The transverse-field Ising model on a 9-site fragment of the honeycomb lattice, at Γ = 2

With Pauli matrices on 9 sites, H = C − Γ Σ Xᵢ and C = Σ J ZᵢZⱼ over 9 bonds:
J = 1 on 1–4, 4–5, 4–7
J = −1 on 2–3, 2–5, 3–6, 5–8, 6–9, 8–9
Bound the lowest energy E₀.

Bounds are rounded outwards (lower ones down, upper ones up), and the values g(b) are rounded down before they are summed. Errors come from the printed bounds.

C is least, −9, in 2 configurations, such as {4} down. So −9 − 9×2 = −27 ≤ E₀ ≤ −18, the energy with every X = 1. Give each site half of its bonds' energy, of size at most ½Σ|J|. Xᵢ anticommutes with that, so E₀ ≥ −2×√(2² + 0.5²) − 5×√(2² + 1²) − 2×√(2² + 1.5²) ≥ −20.304.

No off-diagonal element is positive, so E₀ ≥ min Hψ/ψ over configurations, for any ψ > 0 (Barta). Take ψ = r^(C/2) with r = 0.789. If flipping site i raises C by 2bᵢ, then Hψ/ψ = Σ g(bᵢ) with g(b) = −b/2 − 2×0.789ᵇ, which is at least −2.483 at b = 3, −2.246 at 2, −2.078 at 1, −2 at 0, −2.035 at −1, −2.213 at −2, −2.572 at −3. The worst configuration at each value of C:
C | configurations | down spins of the worst | Hψ/ψ
−9 | 2 | {4} | 2g(3) + 5g(2) + 2g(1) ≥ −20.352
−7 | 6 | {1,4} | g(3) + 5g(2) + 2g(1) + g(−1) ≥ −19.904
−5 | 36 | {3,4} | 2g(3) + 2g(2) + 2g(1) + 2g(0) + g(−2) ≥ −19.827
−3 | 92 | {} | 5g(2) + g(1) + 2g(−1) + g(−3) ≥ −19.95
−1 | 120 | {1,2,5,6,7,8} | 2g(3) + 2g(1) + 2g(0) + 3g(−2) ≥ −19.761
1 | 120 | {1,4,5,7} | 3g(2) + 2g(0) + 2g(−1) + 2g(−3) ≥ −19.952
3 | 92 | {2,4,6,8} | g(3) + 2g(1) + g(−1) + 5g(−2) ≥ −19.739
5 | 36 | {1,3,4,5,7} | g(2) + 2g(0) + 2g(−1) + 2g(−2) + 2g(−3) ≥ −19.886
7 | 6 | {1,2,6,8} | g(1) + 2g(−1) + 5g(−2) + g(−3) ≥ −19.785
9 | 2 | {2,6,8} | 2g(−1) + 5g(−2) + 2g(−3) ≥ −20.279
So Barta's bound is E₀ ≥ −20.352.

The eigenvector certifies −19.16007 ≤ E₀ ≤ −19.16006. It has mean X ≈ 0.93, and weight ≈ 0.042 on the 2 minima of C. Optimized Barta and Rayleigh bounds, with sizes counted after symmetry, and errors from that upper end relative to the 1.16006 that it gains below −18:
  log ψ ∝ C (1 parameter): −20.329 (101%) and −19.131 (2.5%)
  a weight per bond (5 parameters): −20.261 (95%) and −19.131 (2.5%)
  + ZᵢZⱼ at distance 2 (12 parameters): −19.425 (23%) and −19.1576 (0.21%)
  + all ZᵢZⱼ (19 parameters): −19.244 (7.2%) and −19.15981 (0.022%)
  + any function of each bᵢ (21 parameters): −19.207 (4.0%) and −19.15995 (<0.01%)
Minimizing ⟨H⟩ subject only to ⟨O†O⟩ ≥ 0 needs no enumeration. It gives −19.214 (4.6%; 63 moments) with O spanned by 1 and single Paulis, −19.214 (4.6%; 100 moments) with bond ZZ too and −19.1617 (0.14%; 422 moments, 0.2 s) with all bond strings.

The two simple lower bounds at other fields, each retuned:
Γ | anticommutation ≥ | r | Barta ≥ | E₀ ≤
0.25 | −9.32 | 0.39 | −9.42 | −9.16
1 | −12.92 | 0.653 | −13.00 | −11.65
3 | −28.61 | 0.85 | −28.63 | −27.75
10 | −90.50 | 0.9513 | −90.51 | −90.22